Which of these steps are valid? Checking proposed lower bounds for the ⁴P° energy of Cr²¹⁺

In Cr²¹⁺, N = 3 electrons move around a fixed nucleus of charge Z = 24. In atomic units their nonrelativistic Hamiltonian is H = Σ h_i + Σ 1/r_ij, with h = −½∇² − Z/r and the second sum over the 3 pairs. We bound E, the lowest energy with total spin S = 3/2, orbital angular momentum L = 1 and odd parity, in the continuum and not just in a basis set. H conserves those and the z components of S and L, so we fix them all. States and levels of H always mean those of this sector. Working is shown rounded, but the final bounds have been verified in interval arithmetic from the exact integrals. Bounds on E are rounded outwards, and other bounds may be too. Some working uses unrounded values, so its last digits may not match, and a number printed as zero may only be small.

Shells and pairs
The levels of h are −Z²/2n², which is −288 for the K shell (1s) and −72 for the L shell (2s and 2p). Call everything orthogonal to them external, or X. There h ≥ −Z²/18 = −32.00. All the spins are parallel, so the K shell holds at most one electron. The lowest occupation of the shells is KL², with a one-electron energy of −(3/4)Z² = −432. Its only ⁴P° term comes from the configuration 1s 2s 2p. Call it Φ. Here are the hydrogenic pair states, with the mean number of pairs that Φ has in each.
pair | number | ⟨r₁₂⟩ | ⟨1/r₁₂⟩
1s2s ³S | 1 | 0.2609 | 4.510
1s2p ³P° | 1 | 0.2242 | 5.417
2s2p ³P° | 1 | 0.3711 | 3.188

The upper bound
Summed over the pairs, the repulsion is 4.510 + 5.417 + 3.188 = 13.12, so the hydrogenic state has the energy −418.88. With Z − q in place of Z in its orbitals, it has −(3/4)(Z² − q²) + 0.5465(Z − q). That is least at q = 0.364, and gives E ≤ −418.98. Hydrogenic orbitals with the separate charges 24 for 1s, 23.4 for 2s and 23 for 2p, made orthogonal in order of n, give E ≤ −419.09.

A valid lower bound to start from
Bazley's inequality says that 1/r₁₂ ≥ Π(Π r₁₂ Π)⁻¹Π for any projector Π on pair states. For each pair we may choose Π according to where the other electrons are, since that commutes with everything that acts on the pair. Take Π to project on the KL or LL pair states, whichever makes the number of K electrons 1, and Π = 0 if neither does. The resulting Hamiltonian conserves the occupation of the shells. With one K electron, each pair within the K and L shells keeps a repulsion of 1/⟨r₁₂⟩. All other pairs keep nothing.

Φ keeps a repulsion of 3.833 + 4.460 + 2.695 = 10.99, which gives an energy of −421.01. Each other occupation that occurs in the sector has a floor under its energy.
occupation | one-electron energy ≥ | lowest term | repulsion kept | floor
KLX | −392.00 | 1s 2s ³S | 3.83 | −388.17
KX² | −352.00 | – | 0 | −352.00
Of the remaining occupations that symmetry doesn't rule out, L²X has the lowest floor, −176.00.
So −421.02 ≤ E ≤ −419.09. Here, as exercises, are some proposals for other steps that a proof might take. We set them knowing the answers, and any of them may be wrong on purpose. An operator inequality has to hold in every state, so one test function can refute it, but only an argument can confirm it.

Proposal 1
Let the pair state ψ = 2s2p ³P° keep more, at the price of an attraction in every other pair state: 1/r₁₂ ≥ 2.91|ψ⟩⟨ψ| − κ(1 − |ψ⟩⟨ψ|), with κ = 6.
Check: This gives up 3.188 − 2.91 = 0.278 in ψ. Test it on f = [1 + c(r₁₂ − ⟨r₁₂⟩)]ψ, which keeps the electrons further apart and has ⟨ψ|f⟩ = 1. With u = ⟨r₁₂⟩⟨1/r₁₂⟩ − 1 = 0.183, its repulsion is ⟨1/r₁₂⟩ − 2cu + c²u⟨r₁₂⟩, and its weight outside ψ is c² times the variance of r₁₂, which is 0.0185. At the worst c, 1.02, we find that ψ must give up at least 0.183²/(0.183·0.371 + 6·0.0185) = 0.187. The step passes that test, but a test is no proof. For a sufficient condition, the Schur complement shows that it is enough to give up 1/(1/Δ + κ/σ²), where Δ = ⟨1/r₁₂⟩ − 1/⟨r₁₂⟩ = 0.493 and σ² = 2.87 is the variance of 1/r₁₂. That comes to 0.243, so the step is valid.

Proposal 2
Pay for the singularity with Hardy's inequality. For triplet pairs such as 1s2p ³P°, use −½∇₁² − ½∇₂² ≥ 3/r₁₂².
Check: The pair's kinetic energy is that of its centre of mass, which can be as small as we like, plus −∇² in the relative position. A triplet's relative motion has odd angular momentum, at least l = 1. Writing its radial function as y(log r)/√r turns ⟨−∇² − c/r²⟩ into ∫[y′² + ((l + ½)² − c)y²], and y can vary as slowly as we like. So the limit is c = 2.25, and the step is false. That pair state alone wouldn't have told us, as its two sides are 360 and 112.

Proposal 3
Give both ψ = 1s2s ³S and the excited pair ψ′ = 1s3s ³S some repulsion, with 1/r₁₂ ≥ 3.63|ψ⟩⟨ψ| + 0.95|ψ′⟩⟨ψ′|.
Check: The mean distances are 0.2609 and 0.5671, whose inverses are 3.83 and 1.76, so each term would be valid alone. But the two states have the same symmetry, and r₁₂ has an element of size 0.0740 between them. The sum is valid exactly if the 2 × 2 matrix of r₁₂ is at most diag(1/3.63, 1/0.95). The diagonal margins are 0.0146 and 0.485, and their geometric mean, 0.0841, has to be at least that element. So the step is valid. The second coefficient could go up to 1.06.

Proposal 4
Suppose that an outer electron feels the screening potential 1.4/(r + 0.094). Make its levels exactly solvable, with 1.4/(r + 0.094) ≥ 0.56/r − 0.0053/r².
Check: Multiplied by r²(r + 0.094), this says that 0.840r² − 0.0473r + 0.000498 ≥ 0. That needs 0.0473 to be at most 2√(0.840·0.000498) = 0.0409. So the step is false. At r = 0.0282 the two sides are 11.5 and 13.2.

Proposal 5
Raise the floor under external p electrons. Count the p orbitals χ with radial part r² exp(−9.6r) along with the K and L shells. Then every p orbital orthogonal to all of these has ⟨h⟩ ≥ −18.
Check: Made orthogonal to 2p, χ has the weight 0.880 in 3p, at −32.0, and 0.053 in 4p, at −18.0. The combination of those two that is orthogonal to χ has ⟨h⟩ = −(0.053·32.0 + 0.880·18.0)/0.933 = −18.8. So the step is false. In the other direction, an orbital orthogonal to χ has a weight of at most 1 − 0.880 in 3p, and the rest is at −18.0 or above. So ⟨h⟩ ≥ −19.7 is valid.

Proposal 6
Let each K electron screen the others like a point charge of 0.7. That is, for a pair with exactly one electron in the 1s orbital, take the mean of 1/r₁₂ to be at least 0.7 times the other electron's mean of 1/r.
Check: An L electron has ⟨1/r⟩ = Z/4. So the KL pairs of Φ would need a repulsion of at least 8.40, and have 4.510 + 5.417 = 9.93. So it holds in Φ. But it is false as an inequality, since an electron close to the nucleus has any large 1/r, while the potential of the 1s cloud never exceeds 24.